Two biased qubits with antisymmetric exchange, and one mode with transverse coupling

With Pauli matrices X, Y, Z and an untruncated oscillator a, in units of a's quantum,
H = 0.25(X₁ + X₂) + 1.5Z₁ + 3Z₂ − 0.25(X₁Z₂ − Z₁X₂) + a†a + 0.6(X₁ − X₂)(a + a†).
Bound the ground energy E from below, by sums of squares and by constraints on the ground state's moments.

Bounds are rounded outwards (lower ones down, upper ones up). Gaps and percentages come from the printed numbers, unless stated otherwise.

H is real. A Ritz state with up to 10 quanta gives E ≤ −4.78504056, which is S ≈ 0.203 below the uncoupled level at −4.582. Dropping the square A†A with A = 0.6(X₁ − X₂) + a leaves −0.72 + 0.25(X₁ + X₂) + 1.5Z₁ + 3Z₂ + 0.72X₁X₂ − 0.25(X₁Z₂ − Z₁X₂), so E ≥ −5.3472, a gap of 2.8 S.

Any other squares A†A may be dropped too, if what remains acts on the qubits alone. Letting A combine a, a† and qubit operators of the same symmetry gives −4.7934, closing 99% of that gap. Further terms in A, the best pair first, with the runners-up in brackets:
X₂a and X₂a†: −4.7862, 99.8% closed (in their place, the pair with X₁a would reach about −4.7880 and that with Z₁a −4.7882).

Pruned and rounded, such a certificate is H = R + Σ Qᵢⱼvᵢ†vⱼ, with Q positive semidefinite and given by its lower triangle:
v = (X₁, iY₁, X₂, iY₂, Z₁Z₂, a, a†),
Q = [0.488; −0.407, 0.391; −0.569, 0.521, 0.71; 0.532, −0.511, −0.684, 0.671; 0.098, −0.135, −0.162, 0.176, 0.077; 0.425, −0.194, −0.352, 0.254, −0.085, 0.891; 0.175, −0.194, −0.248, 0.254, 0.085, 0, 0.109].
Expanding reproduces H's terms with oscillators, here up to adjoints:
X₁a: 0.425 + 0.175 = 0.6
X₂a: −0.352 − 0.248 = −0.6
a†a: 0.891 + 0.109 = 1
iY₁a: 0.194 − 0.194 = 0
iY₂a: −0.254 + 0.254 = 0
Z₁Z₂a: −0.085 + 0.085 = 0
What remains is R = −2.446 + 0.25(X₁ + X₂) + 0.686Z₁ + 1.632Z₂ + 1.138X₁X₂ + 0.02X₁Z₂ + 1.022Y₁Y₂ − 0.102Z₁X₂, whose lowest eigenvalue gives E ≥ −4.805. This short version closes 96% of the first gap.

Allowing every A that is linear in the oscillator is the same as minimizing ⟨H⟩ over moments of degree 2 with all ⟨A†A⟩ ≥ 0, and gives −4.7850501. An eigenstate also has ⟨[H, O]⟩ = 0, which that optimum violates. Of the most violated cases, these four gain most, with shares from unrounded bounds:
[H, X₁a²] = −1.2a + 1.2X₁X₂a − 2X₁a² + 3iY₁a² + 0.5iY₁X₂a² has the mean 0.0013. Imposed alone, it closes 1.9% of what is left.
[H, Z₁a] = −0.6iY₁ + 0.6Z₁X₂ − 0.5iY₁a − Z₁a + 0.5iY₁Z₂a − 1.2i(Y₁a² + Y₁a†a) has the mean −3.8e-4. Imposed alone, it closes under 1% of what is left.
[H, X₁Z₂a] = −0.6Z₂ + 0.6iX₁Y₂ − 0.5iX₁Y₂a − X₁Z₂a + 3iY₁Z₂a + 1.2i(X₁Y₂a² + X₁Y₂a†a) has the mean −4.2e-4. Imposed alone, it closes under 1% of what is left.
[H, Z₂a] = 0.6iY₂ − 0.6X₁Z₂ − 0.5iY₂a − Z₂a − 0.5iZ₁Y₂a + 1.2i(Y₂a² + Y₂a†a) has the mean −2.6e-4. Imposed alone, it closes under 1% of what is left.
A ground state has ⟨O†[H, O]⟩ ≥ 0 as well, since O cannot lower its energy. One case limits the fourth moment:
O = a²: ⟨1.2(X₁a†²a − X₂a†²a) + 2a†²a²⟩ ≤ 0.

In the table O runs over the products whose commutator fits the degree, and ⟨Oᵢ†[H, Oⱼ]⟩ is a positive matrix. A row keeps the bound from a subset of its constraints if that came out higher.
constraints | moments | lower bound | gap/S | time
degree 2: squares | 51 | −4.7850501 | 4.7e-5 | 10 ms
and [H, O] | 51 | −4.78504073 | 8.4e-7 | 10 ms
and O†[H, O] | 51 | −4.78504065 | 4.4e-7 | 30 ms
degree 4: squares alone | 125 | −4.7850501 | 4.7e-5 | 20 ms
and O†[H, O] for O = a² | 125 | −4.7850421 | 7.6e-6 | 40 ms
and [H, O] | 125 | −4.78504058* | 9.9e-8 | 50 ms
and O†[H, O] | 125 | −4.78504058* | 9.9e-8 | 0.2 s
*Proved, but the solver was too inaccurate to tell whether these constraints give more.
Squares of degree 4 alone gain nothing, as their quartic terms cannot cancel. The solver's residuals are bounded with the ground state's ‖aᵏψ‖ ≤ 1.2ᵏ, which follows from taking those powers for O. Maximizing ⟨H⟩ under the last row's constraints gives E ≤ −4.7850405 with no trial state.

With ⟨H⟩ held below the Ritz bound, the sixth row encloses these moments of the equal mixture of ground states:
moment | first row's optimum (uncertified) | proved
⟨X₁⟩ | −0.443 | [−0.4431, −0.4430]
⟨Z₁⟩ | −0.852 | [−0.8518, −0.8517]
⟨X₂⟩ | 0.106 | [0.1063, 0.1064]
⟨Z₂⟩ | −0.976 | [−0.9760, −0.9759]
⟨X₁Z₂⟩ | 0.435 | [0.4345, 0.4346]
⟨Z₁X₂⟩ | −0.086 | [−0.0856, −0.0855]
⟨X₁a⟩ | −0.293 | [−0.2933, −0.2932]
⟨X₂a⟩ | 0.145 | [0.1452, 0.1453]
⟨a²⟩ | 0.263 | [0.2630, 0.2631]